Ground-state positivity for five Pauli strings on two qubits

Each site has a spin ½ with Pauli matrices X, Y, Z, and a string is a product of these. Without a trial state, bound ⟨O⟩ from below in every ground state, for
  (a) H = 4X₁X₂ + 2Z₁X₂ − 2X₁Z₂ − 4Z₁Z₂ − 3Y₁Z₂
    O = Y₁Z₂
  (b) H = −X₁X₂ + 2Z₁X₂ + X₁Z₂ − Z₁Z₂ + 2Y₁Z₂
    O = −Y₁Z₂
  (c) H = X₁X₂ − 2Z₁X₂ − X₁Z₂ − 2Z₁Z₂ + Y₁Z₂
    O = X₁Z₂

Lower bounds are rounded down. Percentages come from the rounded numbers as printed.

(a) No operator A can lower a ground state's energy E₀, so ⟨A†[H, A]⟩ = ⟨A†(H − E₀)A⟩ ≥ 0. Write Re for the Hermitian part. A commutator with H has mean 0 in any eigenstate. Take
  A₁ = 3X₁Z₂ − 7Y₁X₂ − 3iX₂ − 6Y₁Z₂ + 5iZ₂
    [H, A₁] = 18iY₂ − 14iZ₁ − 20iX₁ − 4Z₁Y₂ + 28X₁Y₂ − 18Y₁Y₂ − 24iY₁
    Re(A₁†[H, A₁]) = −100X₁X₂ + 18Y₁Z₂ + 66Y₁X₂ + 316Z₁X₂ − 296X₁Z₂ − 62Z₁Z₂
  A₂ = 4X₂ − 4iY₁Y₂ − 3iX₁Y₂ + 10iZ₁Y₂
    [H, A₂] = −16Z₂ − 16iX₁Y₂ − 44X₂ − 32iZ₁Y₂ − 24iY₁Y₂
    Re(A₂†[H, A₂]) = −352 + 48X₁X₂ − 160Z₁X₂ − 68X₁Z₂ + 568Z₁Z₂ − 80Y₁Z₂ + 64Y₁X₂
  i[H, Z₁]/2 = 4Y₁X₂ − 2Y₁Z₂ + 3X₁Z₂, whose mean is 0
  i[H, X₁]/2 = −2Y₁X₂ + 4Y₁Z₂ − 3Z₁Z₂, whose mean is 0
Let W = Re(A₁†[H, A₁]) + 2Re(A₂†[H, A₂]) + 144(i[H, Z₁]/2) + 358(i[H, X₁]/2), and compare it with O term by term:
operator | coefficient in W | in 1002·O
Y₁Z₂ | 18 + 2·(−80) + 144·(−2) + 358·4 = 1002 | 1002
X₁X₂ | −100 + 2·48 = −4 | 0
Y₁X₂ | 66 + 2·64 + 144·4 + 358·(−2) = 54 | 0
Z₁X₂ | 316 + 2·(−160) = −4 | 0
X₁Z₂ | −296 + 2·(−68) + 144·3 = 0 | 0
Z₁Z₂ | −62 + 2·568 + 358·(−3) = 0 | 0
1 | 2·(−352) = −704 | 0
So 1002·O = W + 704 + 4X₁X₂ − 54Y₁X₂ + 4Z₁X₂. As ⟨W⟩ ≥ 0 and no string's mean exceeds 1 in size, ⟨O⟩ ≥ (704 − 4 − 54 − 4)/1002 = 107/167 ≥ 0.6407.

Numerically (uncertified) the mean is 0.687, of which the bound proves 93%.

(b) Take
  A₁ = X₂ − 5iY₁Y₂ + 2X₁ − 4Z₁
    [H, A₁] = −8iZ₁Z₂ − 20X₂ − 16iX₁Z₂ + 2iX₁Y₂ + 4iY₁Z₂ − 2iZ₁Y₂ + 4iY₁Y₂
    Re(A₁†[H, A₁]) = −40 − 80X₁X₂ − 16Z₁Y₂ + 160Z₁X₂ − 32X₁Y₂ − 18X₁Z₂ + 8Y₁Y₂ − 6Z₁Z₂ − 184Y₁Z₂
  A₂ = Y₂ − 7iY₁X₂ + 4iX₁Z₂ − 8iZ₁Z₂ − 2iX₁X₂
    [H, A₂] = −2iX₁Z₂ + 2Z₁ − 8Y₂ + 4iZ₁Z₂ + 4X₁ − 2iX₁X₂ + 2iZ₁X₂ − 4iY₁X₂
    Re(A₂†[H, A₂]) = −16 + 20X₁X₂ + 4Z₁Y₂ − 40Z₁X₂ + 8X₁Y₂ + 14X₁Z₂ + 2Z₁Z₂ + 4Y₁X₂ + 12Y₁Z₂
  i[H, Z₁]/2 = −Y₁X₂ + Y₁Z₂ − 2X₁Z₂, whose mean is 0
  i[H, X₁]/2 = −2Y₁X₂ + Y₁Z₂ + 2Z₁Z₂, whose mean is 0
Let W = 3Re(A₁†[H, A₁]) + 12Re(A₂†[H, A₂]) + 57(i[H, Z₁]/2) − 3(i[H, X₁]/2):
operator | in W | in 354·O
Y₁Z₂ | 3·(−184) + 12·12 + 57 − 3 = −354 | −354
X₁X₂ | 3·(−80) + 12·20 = 0 | 0
Z₁Y₂ | 3·(−16) + 12·4 = 0 | 0
Z₁X₂ | 3·160 + 12·(−40) = 0 | 0
X₁Y₂ | 3·(−32) + 12·8 = 0 | 0
X₁Z₂ | 3·(−18) + 12·14 + 57·(−2) = 0 | 0
Y₁Y₂ | 3·8 = 24 | 0
Z₁Z₂ | 3·(−6) + 12·2 − 3·2 = 0 | 0
Y₁X₂ | 12·4 + 57·(−1) − 3·(−2) = −3 | 0
1 | 3·(−40) + 12·(−16) = −312 | 0
So 354·O = W + 312 − 24Y₁Y₂ + 3Y₁X₂. Thus ⟨O⟩ ≥ (312 − 24 − 3)/354 = 95/118 ≥ 0.8050.

Numerically the mean is 0.931, of which the bound proves 86%.

(c) Take
  A₁ = 7Y₁Z₂ − 7Y₁X₂ + 4iX₂ + 6iZ₂ − 3X₁Z₂
    [H, A₁] = −8Z₁Y₂ − 22iZ₁ + 20X₁Y₂ − 8iY₂ − 8Y₁Y₂ + 12iY₁
    Re(A₁†[H, A₁]) = −306X₁X₂ + 178X₁Z₂ − 268Z₁Z₂ − 156Z₁X₂ + 16Y₁X₂ + 50Y₁Z₂
  A₂ = 2Y₁Z₂ + iZ₁ − iX₁
    [H, A₂] = −2Y₁X₂ − 4iZ₁ − 6Y₁Z₂ + 8iX₁ − 2X₁Z₂ − 2Z₁Z₂
    Re(A₂†[H, A₂]) = −24 + 2X₁X₂ + 2Z₁X₂ + 14X₁Z₂ + 22Z₁Z₂ − 4Y₁Z₂
  i[H, Y₂]/2 = −X₁Z₂ + 2Z₁Z₂ − X₁X₂ − 2Z₁X₂ + Y₁X₂, whose mean is 0
  i[H, Y₁]/2 = −Z₁X₂ − 2X₁X₂ + Z₁Z₂ − 2X₁Z₂, whose mean is 0
  i[H, Z₁]/2 = Y₁X₂ − Y₁Z₂ − X₁Z₂, whose mean is 0
Let W = Re(A₁†[H, A₁]) + 18Re(A₂†[H, A₂]) + 6(i[H, Y₂]/2) − 138(i[H, Y₁]/2) − 22(i[H, Z₁]/2):
operator | in W | in 722·O
X₁Z₂ | 178 + 18·14 + 6·(−1) − 138·(−2) − 22·(−1) = 722 | 722
X₁X₂ | −306 + 18·2 + 6·(−1) − 138·(−2) = 0 | 0
Z₁Z₂ | −268 + 18·22 + 6·2 − 138 = 2 | 0
Z₁X₂ | −156 + 18·2 + 6·(−2) − 138·(−1) = 6 | 0
Y₁X₂ | 16 + 6 − 22 = 0 | 0
Y₁Z₂ | 50 + 18·(−4) − 22·(−1) = 0 | 0
1 | 18·(−24) = −432 | 0
So 722·O = W + 432 − 2Z₁Z₂ − 6Z₁X₂. Thus ⟨O⟩ ≥ (432 − 2 − 6)/722 = 212/361 ≥ 0.5872.

Numerically the mean is 0.611, of which the bound proves 96%.